5 to 29 fermions held together by anharmonic springs in two dimensions

N identical fermions move in the two-dimensional continuum at zero total momentum, with H = Σpᵢ²/2m + Σv(rᵢⱼ) over all pairs and v(r) = r² + r⁴. Units are ħ = m = 1. They have two spin states. Bound the bottom E of the spectrum when these hold 3 + 2, 5 + 5, 6 + 6 or 15 + 14 particles.

Bounds are rounded outwards (lower ones down, upper ones up), with each boson energy in the summary rounded up. Gaps come from the printed numbers.

Pairs. At zero total momentum H is the sum over pairs of ap² + v with a = 2/N (Hall–Post), so an even pair is above that operator's lowest even level, and an odd pair above its lowest odd one. Even pairs outnumber odd ones by at most Σ(column − row) over the Young diagram whose columns are the spin populations.
Stars. H is also half the sum, over each choice of a central particle, of the others moving independently around it in ap² + v with a = 1/(N − 1) (Lévy-Leblond). They must fill its levels by Pauli's rule. Let Fₙ be the sum of the lowest n states; labels such as 1p count the levels within a partial wave. A spin state with n particles then contributes [(N − n)Fₙ + nFₙ₋₁]/2.
Upper bounds come from determinants of oscillator orbitals, the lowest being exp(−r²/2s), filled in the order x, y, xx, xy, …. With Q quanta, their internal kinetic energy is (Q + (N − 1))/2s, and their potential energy is a sum of Talmi integrals Iₖ, the means of v in the densities r²ᵏ exp(−r²/2s). As v is convex in r², any tangent α + λr² lies below it, and that solvable problem bounds E from the same side (envelope theory).

N = 3 + 2. At a = 2/5 the even and odd levels are at least 1.710 and 3.702. The diagram gives −2, so at least 6 of the 10 pairs are odd, and E ≥ 4 × 1.710 + 6 × 3.702 ≥ 29.05. At a = 1/4 the lowest states are at or above 1.299 (1s) and 2.795 (1p ×2), so E ≥ F₃ + 3 F₂ + F₁ = 1 × 6.889 + 3 × 4.094 + 1 × 1.299 ≥ 20.47. The determinant has Q = 3 and ⟨H⟩ = 3.5/s + (7/2)I₀ + (11/2)I₁ + I₂. At s = 0.179, I₀, I₁, … ≈ 0.6143, 1.485, 2.612, so ⟨H⟩ ≈ 19.553 + 12.930 and E ≤ 32.49. The tangent at r = 0.844 has α ≈ −0.5074 and λ ≈ 2.425, so E ≥ 10α + 7√(10λ) ≥ 29.39.

N = 5 + 5. At a = 1/5 the even and odd levels are at least 1.141 and 2.448. The diagram gives −15, so at least 30 of the 45 pairs are odd, and E ≥ 15 × 1.141 + 30 × 2.448 ≥ 90.5. At a = 1/9 the lowest states are at or above 0.815 (1s), 1.734 (1p ×2) and 2.737 (1d ×2), so E ≥ 5 F₅ + 5 F₄ = 5 × 9.757 + 5 × 7.020 ≥ 83.8. The determinant has Q = 12 and ⟨H⟩ = 10.5/s + (681/64)I₀ + (399/16)I₁ − (117/32)I₂ + (159/16)I₃ + (201/64)I₄. At s = 0.128, I₀, I₁, … ≈ 0.3871, 0.9052, 1.554, 2.335, 3.246, so ⟨H⟩ ≈ 82.03 + 54.41 and E ≤ 136.5. The tangent at r = 0.825 has α ≈ −0.4633 and λ ≈ 2.361, so E ≥ 45α + 21√(20λ) ≥ 123.4.

N = 6 + 6. At a = 1/6 the even and odd levels are at least 1.027 and 2.199. The diagram gives −24, so at least 45 of the 66 pairs are odd, and E ≥ 21 × 1.027 + 45 × 2.199 ≥ 120.5. At a = 1/11 the lowest states are at or above 0.727 (1s), 1.544 (1p ×2), 2.431 (1d ×2) and 2.512 (2s), so E ≥ 6 F₆ + 6 F₅ = 6 × 11.189 + 6 × 8.677 ≥ 119.1. The determinant has Q = 16 and ⟨H⟩ = 13.5/s + 14I₀ + 38I₁ − 10I₂ + 18I₃ + 6I₄. At s = 0.118, I₀, I₁, … ≈ 0.3474, 0.8062, 1.376, 2.058, 2.851, so ⟨H⟩ ≈ 114.4 + 75.9 and E ≤ 190.3. The tangent at r = 0.811 has α ≈ −0.4326 and λ ≈ 2.315, so E ≥ 66α + 27√(24λ) ≥ 172.7.

N = 15 + 14. At a = 2/29 the even and odd levels are at least 0.622 and 1.317. The diagram gives −182, so at least 294 of the 406 pairs are odd, and E ≥ 112 × 0.622 + 294 × 1.317 ≥ 456.8. At a = 1/28 the lowest states are at or above 0.432 (1s), 0.905 (1p ×2), 1.413 (1d ×2), 1.451 (2s), 1.951 (1f ×2), 2.018 (2p ×2), 2.515 (1g ×2), 2.606 (2d ×2) and 2.637 (3s), so E ≥ 7 F₁₅ + 15 F₁₄ + 7 F₁₃ = 7 × 27.336 + 15 × 24.699 + 7 × 22.093 ≥ 716.4. The determinant has Q = 76 and ⟨H⟩ = 52/s + ⟨V⟩. At s = 0.0764, ⟨H⟩ ≈ 680.63 + 455.65 and E ≤ 1136.3. The tangent at r = 0.803 has α ≈ −0.41578 and λ ≈ 2.2896, so E ≥ 406α + 104√(58λ) ≥ 1029.6.

Summary. The first bound puts every pair in the even level. The gap is between the best lower bound and the upper one, relative to the trial state's kinetic energy.
N | no Pauli rule | parity | stars | envelope | upper bound | gap
3 + 2 | 17.10 | 29.05 | 20.47 | 29.39 | 32.49 | 16% (envelope)
5 + 5 | 51.3 | 90.5 | 83.8 | 123.4 | 136.5 | 16% (envelope)
6 + 6 | 67.7 | 120.5 | 119.1 | 172.7 | 190.3 | 15% (envelope)
15 + 14 | 252.5 | 456.8 | 716.4 | 1029.6 | 1136.3 | 16% (envelope)
Subtracting the energy of a Gaussian state of as many bosons proves that antisymmetry costs at least 29.39 − 17.20 = 12.19 for N = 5, 123.4 − 51.6 = 71.8 for N = 10, 172.7 − 68.2 = 104.5 for N = 12 and 1029.6 − 253.7 = 775.9 for N = 29.